Binary alloy on the fcc lattice, with V₁, V₃ and V₄

The infinite fcc lattice consists of the integer points (x, y, z) with x + y + z even, with metric R² = x² + y² + z². Each site has an occupation n = 0 or 1, and H = Σ V nᵢnⱼ, counting each pair once, with couplings labelled by symmetry class. A solute atom has n = 1, and a host atom n = 0.

class | R² | example | pairs per site
1 | 2 | (0,0,0) to (1,1,0) | 6
3 | 6 | (0,0,0) to (2,1,1) | 12
4 | 8 | (0,0,0) to (2,2,0) | 6

Bound the least energy per site E₀ at each concentration θ from 0 to 1/2, for (V₁, V₃, V₄) = (5, 2, −1), (12, −3, −2), (8, −7, 5), (20, 1, 1), (2, 1, 1) and (3, −1, 1).

With spatial averages θ = ⟨n⟩ and P = ⟨nᵢnⱼ⟩, the energy per site is E = 6V₁P₁ + 12V₃P₃ + 6V₄P₄. An inequality that holds in every state of a small cluster can be averaged over all the cluster's symmetry images. That makes it a linear constraint on these moments in any configuration, periodic or not. Below, a, b, c, … are the values on a cluster's sites, in order, and brackets give the classes of their pairs. Coexisting domains of two structures attain the chord between their points (θ, E). Kanamori's method proves a chord to be E₀ by writing E minus the chord as a sum of nonnegative terms.

For (5, 2, −1), E = 30P₁ + 24P₃ − 6P₄. A search of periodic cells suggests these structures, with moments (θ, P₁, P₃, P₄):
I: the pure host; (0, 0, 0, 0); E = 0
II: solute atoms only at (0,0,0), with periods (2,0,0), (0,2,0), (0,0,2) (4-site cell, L1₂ order); (1/4, 0, 0, 1/4); E = −3/2
III: solute atoms only where y ≡ 0 mod 2 (2-site cell, L1₀ order); (1/2, 1/6, 1/6, 1/2); E = 6

On the pair a (0,0,0), b (2,2,0) [in class 4], L₁ = ⟨b(1−a)⟩ = θ − P₄ ≥ 0.
Chord I–II is exact, as E + 6θ = 6L₁ + 30P₁ + 24P₃ ≥ 0.
On the right triangle a (0,0,0), b (2,2,0), c (1,0,1) [ac in class 1; bc in 3; ab in 4], the integer N = a−b+c has ⟨N⟩ = θ and ⟨N²⟩ = 3θ + 2P₁ − 2P₃ − 2P₄, so N(N−1) ≥ 0 gives L₂ = θ + P₁ − P₃ − P₄ ≥ 0.
On the tetrahedron a (0,−1,−1), b (2,0,0), c (1,1,0), d (1,0,1) [bc, bd, cd in 1; ab, ac, ad in 3], N = a+b+c+d has ⟨N⟩ = 4θ and ⟨N²⟩ = 4θ + 6P₁ + 6P₃, so (N−1)(N−2) ≥ 0 gives L₃ = 1 − 4θ + 3P₁ + 3P₃ ≥ 0.
Chord II–III is exact, as E − (30θ − 9) = 3L₁ + 3L₂ + 9L₃ ≥ 0.

The formation energies E − 48θ are −27/2 (II) and −18 (III). A linear program at fixed θ also bounds E₀, starting from the range that the one-site moment leaves each term alone (Fréchet's inequalities). The table gives its bound at the θ of II and III as larger clusters are admitted, and the worst gap there, relative to the 6 by which III beats a random arrangement with the same θ, which has E = 12.

θ | 1/4 | 1/2 | gap
each term alone (Fréchet) | −3/2 | −3 | 150%
plus L on ≤ 3 sites | −3/2 | −3 | 150%
plus L on ≤ 4 sites | −3/2 | 6 | 0

For (12, −3, −2), E = 72P₁ − 36P₃ − 12P₄. The candidates are:
I: θ = 0, E = 0
IV: solute atoms only where 2x + z ≡ 0 mod 4 (4-site cell, D0₂₂ order); (1/4, 0, 1/12, 1/12); E = −4
V: solute atoms only where 2x + z ≡ 0, 1 mod 4 (4-site cell, chalcopyrite-like order); (1/2, 1/6, 1/3, 1/6); E = −2

On the sites of L₃, N = b+c+d−a has ⟨N⟩ = 2θ and ⟨N²⟩ = 4θ + 6P₁ − 6P₃, so N(N−1) ≥ 0 gives L₄ = θ + 3P₁ − 3P₃ ≥ 0.
On a (2,1,−1), b (0,0,0), c (2,2,0), d (1,0,1), e (0,1,1) [ac, bd, be, de in 1; ab, ad, cd, ce in 3; ae, bc in 4], N = b+d+e−a−c has ⟨N⟩ = θ and ⟨N²⟩ = 5θ + 8P₁ − 8P₃ − 4P₄, so N(N−1) ≥ 0 gives L₅ = θ + 2P₁ − 2P₃ − P₄ ≥ 0.
Chord I–IV is exact, as E + 16θ = 4L₄ + 12L₅ + 36P₁ ≥ 0.
On the regular tetrahedron a (0,0,0), b (1,1,0), c (1,0,1), d (0,1,1) [all pairs in class 1], N = a+b+c+d has ⟨N⟩ = 4θ and ⟨N²⟩ = 4θ + 12P₁, so (N−1)(N−2) ≥ 0 gives L₆ = 1 − 4θ + 6P₁ ≥ 0.
Chord IV–V is exact, as E − (8θ − 6) = 4L₄ + 12L₅ + 6L₆ ≥ 0.
The formation energies E − 24θ are −10 (IV) and −14 (V). At θ = 1/2 the linear program's bound, with Fréchet's inequalities always kept, drops from −2 to −3 without L₄, −4 without L₅ and −5 without L₆. No other single L matters there.

For (8, −7, 5), E = 48P₁ − 84P₃ + 30P₄. The candidates are:
I: θ = 0, E = 0
VI: solute atoms only where 2y − z ≡ 0, 3 mod 8 (8-site cell, space group C2/m); (1/4, 1/48, 5/48, 0); E = −31/4
V: θ = 1/2, E = −15

On a (2,0,0), b (1,1,0), c (0,2,0), d (1,0,1), e (0,1,1), f (0,0,2), g (2,2,2) [ab, ad, bc, bd, be, ce, de, df, ef in 1; ae, bf, bg, cd, dg, eg in 3; ac, af, ag, cf, cg, fg in 4], N = a−b+c−d−e+f+2g has ⟨N⟩ = 2θ and ⟨N²⟩ = 10θ − 6P₁ − 18P₃ + 18P₄, so N(N−1) ≥ 0 gives L₇ = 4θ − 3P₁ − 9P₃ + 9P₄ ≥ 0.
Chord I–VI is exact, as E + 31θ = 19L₄ + 3L₇ + 3P₄ ≥ 0.
On the regular tetrahedron a (0,0,0), b (2,2,0), c (2,0,2), d (0,2,2) [all pairs in class 4], N = a+b+c+d has ⟨N⟩ = 4θ and ⟨N²⟩ = 4θ + 12P₄, so (N−1)(N−2) ≥ 0 gives L₈ = 1 − 4θ + 6P₄ ≥ 0.
Chord VI–V is exact, as E − (−29θ − 1/2) = 19L₄ + 3L₇ + (1/2)L₈ ≥ 0.
The formation energies E + 6θ are −25/4 (VI) and −12 (V). At θ = 1/2 the linear program's bound drops from −15 to −21 without L₇. No other single L matters there.

For (20, 1, 1), E = 120P₁ + 12P₃ + 6P₄. The candidates are:
I: θ = 0, E = 0
VII: solute atoms only at (0,0,0), with periods (2,0,0), (1,3,0), (1,0,3) (9-site cell, space group I4/mmm); (1/9, 0, 0, 0); E = 0
VIII: solute atoms only where 3x + z ≡ 0 mod 6 (6-site cell, space group Cmmm); (1/6, 0, 0, 1/18); E = 1/3
II: θ = 1/4, E = 3/2
IX: solute atoms only where 3x + z ≡ 0, 2 mod 6 (6-site cell, space group Cmmm); (1/3, 1/18, 1/18, 2/9); E = 26/3
X: solute atoms only where 5x + z ≡ 0, 1, 3, 8 mod 10 (10-site cell, space group Cmcm); (2/5, 1/10, 1/10, 4/15); E = 74/5
III: θ = 1/2, E = 25

Chord I–VII is exact, as E = 120P₁ + 12P₃ + 6P₄ ≥ 0.
On a (0,0,0), b (2,0,0), c (1,1,0), d (0,2,0), e (1,0,1), f (0,1,1), g (2,1,1), k (1,2,1), l (0,0,2), m (1,1,2), o (2,2,2), add these lines, whose means follow the arrows:
  a − (b + c + d + e + f + g + k + l + m + o) → −9θ
  bc + be + bg + cd + ce + cf + cg + ck + df + dk + ef + eg + el + em + fk + fl + fm + gk + gm + go + km + ko + lm + mo → 24P₁
  bf + bk + bm + cl + co + de + dg + dm + eo + fo + gl + kl → 12P₃
  2(bd + bl + dl) + bo + do + lo → 9P₄
  cm + ek + fg − (ab + ad + al) → 0, in a further class 2, with R² = 4
Over 2¹¹ states the least sum is −1, so L₉ = 1 − 9θ + 24P₁ + 12P₃ + 9P₄ ≥ 0.
Chord VII–VIII is exact, as E − (6θ − 2/3) = (2/3)L₉ + 104P₁ + 4P₃ ≥ 0.
On the centred hexagon a (0,1,−1), b (1,2,−1), c (0,0,0), d (1,1,0), e (2,2,0), f (1,0,1), g (2,1,1) [ab, ac, ad, bd, be, cd, cf, de, df, dg, eg, fg in 1; ae, af, bc, bg, cg, ef in 3; ag, bf, ce in 4], N = a+b+c+d+e+f+g has ⟨N⟩ = 7θ and ⟨N²⟩ = 7θ + 24P₁ + 12P₃ + 6P₄, so (N−1)(N−2) ≥ 0 gives L₁₀ = 1 − 7θ + 12P₁ + 6P₃ + 3P₄ ≥ 0.
Chord VIII–II is exact, as E − (14θ − 2) = 2L₁₀ + 96P₁ ≥ 0.
On the sites of L₁₀, N = a+b+c+2d+e+f+g has ⟨N⟩ = 8θ and ⟨N²⟩ = 10θ + 36P₁ + 12P₃ + 6P₄, so (N−2)(N−3) ≥ 0 gives L₁₁ = 1 − 5θ + 6P₁ + 2P₃ + P₄ ≥ 0.
Chord II–IX is exact, as E − (86θ − 20) = 14L₆ + 6L₁₁ ≥ 0.
On the sites of L₁₀, N = a+b+c+d+e+f+g has ⟨N⟩ = 7θ and ⟨N²⟩ = 7θ + 24P₁ + 12P₃ + 6P₄, so (N−2)(N−3) ≥ 0 gives L₁₂ = 3 − 14θ + 12P₁ + 6P₃ + 3P₄ ≥ 0.
Chord IX–X is exact, as E − (92θ − 22) = 16L₆ + 2L₁₂ ≥ 0.
On the sites of L₁₀, N = a+b+c+2d+e+f+g has ⟨N⟩ = 8θ and ⟨N²⟩ = 10θ + 36P₁ + 12P₃ + 6P₄, so (N−3)(N−4) ≥ 0 gives L₁₃ = 6 − 23θ + 18P₁ + 6P₃ + 3P₄ ≥ 0.
Chord X–III is exact, as E − (102θ − 26) = 14L₆ + 2L₁₃ ≥ 0.
The formation energies E − 138θ are −46/3 (VII), −68/3 (VIII), −33 (II), −112/3 (IX), −202/5 (X) and −44 (III). At θ = 1/2 the linear program's bound drops from 25 to 24 without L₁₃. No other single L matters there.

For (2, 1, 1), E = 12P₁ + 12P₃ + 6P₄. The candidates are:
I: θ = 0, E = 0
VII: θ = 1/9, E = 0
XI: solute atoms only at (0,0,0), (0,2,0), with periods (2,0,0), (1,3,0), (1,0,3) (9-site cell, space group Fmmm); (2/9, 1/27, 0, 1/27); E = 2/3
XII: solute atoms only where z ≡ 0 mod 3 (3-site cell, space group I4/mmm); (1/3, 1/9, 0, 1/9); E = 2
XIII: solute atoms only at (0,0,0), (1,1,0), (0,2,0), (1,0,1), with periods (2,0,0), (1,3,0), (1,0,3) (9-site cell, space group Fmm2); (4/9, 5/27, 1/9, 5/27); E = 14/3
XIV: host atoms only at (0,0,0), (0,2,0), (1,2,1), (0,2,2), with periods (2,0,0), (1,3,0), (1,0,3) (9-site cell, space group Fmm2); (5/9, 8/27, 2/9, 8/27); E = 8

Chord I–VII is exact, as E = 12P₁ + 12P₃ + 6P₄ ≥ 0.
On the sites of L₉, add:
  a − 2(c + e + f + g + k + m) − 3(b + d + l + o) → −23θ
  2(bc + be + bg + cd + df + dk + el + fl + go + ko + lm + mo) + ce + cf + cg + ck + ef + eg + em + fk + fm + gk + gm + km → 36P₁
  2(bf + bk + bm + cl + co + de + dg + dm + eo + fo + gl + kl) → 24P₃
  4(bd + bl + dl) + 3(bo + do + lo) → 21P₄
  cm + ek + fg − (ab + ad + al) → 0, in class 2
Over 2¹¹ states the least sum is −3, so L₁₄ = 3 − 23θ + 36P₁ + 24P₃ + 21P₄ ≥ 0.
Chord VII–XI is not proved: E − (6θ − 14/19) = (5/19)L₉ + (3/19)L₁₄ + (96/19)P₃ + (6/19)P₄ ≥ 0 falls 4/57 short, at moments (3/19, 1/57, 0, 0) for which no structure was found.
On a (0,0,0), b (2,2,0), c (0,1,1), d (1,2,1), e (2,0,2), f (1,1,2) [ac, bd, cd, cf, df, ef in 1; ad, af, bc, bf, ce, de in 3; ab, ae, be in 4], N = a+b+c+d+e+f has ⟨N⟩ = 6θ and ⟨N²⟩ = 6θ + 12P₁ + 12P₃ + 6P₄, so (N−1)(N−2) ≥ 0 gives L₁₅ = 1 − 6θ + 6P₁ + 6P₃ + 3P₄ ≥ 0.
Chord XI–XII is exact, as E − (12θ − 2) = 2L₁₅ ≥ 0.
On the sites of L₁₅, N = a+b+c+d+e+f has ⟨N⟩ = 6θ and ⟨N²⟩ = 6θ + 12P₁ + 12P₃ + 6P₄, so (N−2)(N−3) ≥ 0 gives L₁₆ = 1 − 4θ + 2P₁ + 2P₃ + P₄ ≥ 0.
Chord XII–XIII is exact, as E − (24θ − 6) = 6L₁₆ ≥ 0.
On (1,2,−1), (0,0,0), (2,1,1) [all pairs in class 3], (a+b+c−1)(a+b+c−2) ≥ 0 gives L₁₇ = 1 − 3θ + 3P₃ ≥ 0.
On a (1,−1,0), b (0,0,0), c (1,1,0), d (2,2,0), e (1,0,1), f (0,1,1), g (2,1,1), k (2,0,2), l (1,1,2), m (0,2,2), add:
  −c − 2a − 4(b + f + g + k + l) − 5(d + e + m) → −38θ
  ab + be + bf + cd + ce + dg + ef + eg + ek + el + fl + fm + gk + gl + kl + lm → 16P₁
  2(de + em) + af + ag + ak + bg + bl + cm + df + dl + fk + gm → 14P₃
  2dm + al + bd + bk + bm + dk + km → 8P₄
  fg − ac → 0, in class 2
Over 2¹⁰ states the least sum is −11, so L₁₈ = 11 − 38θ + 16P₁ + 14P₃ + 8P₄ ≥ 0.
Chord XIII–XIV is not proved: E − (30θ − 35/4) = (1/2)L₁₇ + (3/4)L₁₈ ≥ 0 falls 1/12 short.
The formation energies E − 30θ are −10/3 (VII), −6 (XI), −8 (XII), −26/3 (XIII) and −26/3 (XIV).

For (3, −1, 1), E = 18P₁ − 12P₃ + 6P₄. The candidates are:
I: θ = 0, E = 0
XV: solute atoms only where 2x + z ≡ 0 mod 5 (5-site cell, D1ₐ order); (1/5, 0, 1/15, 0); E = −4/5
VI: θ = 1/4, E = −7/8
XVI: solute atoms only where x − z ≡ 0 mod 3 (3-site cell, space group Immm); (1/3, 1/18, 1/6, 1/18); E = −2/3
V: θ = 1/2, E = 0

Chord I–XV is exact, as E + 4θ = 4L₄ + 6P₁ + 6P₄ ≥ 0.
On a (2,0,0), b (1,1,0), c (0,2,0), d (1,0,1), e (0,1,1), f (0,0,2) [ab, ad, bc, bd, be, ce, de, df, ef in 1; ae, bf, cd in 3; ac, af, cf in 4], N = a+b+c+d+e+f has ⟨N⟩ = 6θ and ⟨N²⟩ = 6θ + 18P₁ + 6P₃ + 6P₄, so (N−1)(N−2) ≥ 0 gives L₁₉ = 1 − 6θ + 9P₁ + 3P₃ + 3P₄ ≥ 0.
Chord XV–VI is exact, as E − (−(3/2)θ − 1/2) = (9/2)L₄ + (1/2)L₁₉ + (9/2)P₄ ≥ 0.
On a (1,0,−1), b (0,1,−1), c (2,1,−1), d (1,2,−1), e (1,−1,0), f (0,0,0), g (2,0,0), k (−1,1,0), l (1,1,0), m (0,2,0), o (2,2,0), p (1,0,1), r (0,1,1), s (2,1,1), t (1,2,1), add:
  6(e + k) − 4(a + b + c + d + f + g + m + o + p + r + s + t) − 9l → −45θ
  6(al + bl + cl + dl + lp + lr + ls + lt) + 3(fl + gl + lm + lo) + ab + ac + af + ag + bd + bf + bm + cd + cg + co + dm + do + fp + fr + gp + gs + mr + mt + os + ot + pr + ps + rt + st → 84P₁
  am + ao + ar + as + bg + bo + bp + bt + cf + cm + cp + ct + df + dg + dr + ds + fs + ft + gr + gt + mp + ms + op + or − 3(ak + be + ce + dk + er + es + kp + kt) → 0, in class 3
  4(at + bs + cr + dp) + fo + gm → 18P₄
  ad + ap + bc + br + cs + dt + fg + fm + go + mo + pt + rs − 6(el + kl) → 0, in class 2
Over 2¹⁵ states the least sum is −10, so L₂₀ = 10 − 45θ + 84P₁ + 18P₄ ≥ 0.
Chord VI–XVI is not proved: E − ((5/2)θ − 71/46) = 4L₄ + (2/23)L₆ + (37/46)L₈ + (3/46)L₂₀ ≥ 0 falls 1/23 short, at moments (7/23, 5/138, 19/138, 5/138) for which no structure was found.
Chord XVI–V is exact, as E − (4θ − 2) = 4L₄ + L₆ + L₈ ≥ 0.
The formation energies E − 12θ are −16/5 (XV), −31/8 (VI), −14/3 (XVI) and −6 (V).

The searches whose results were kept took 1 s, with candidate clusters and inequalities already listed.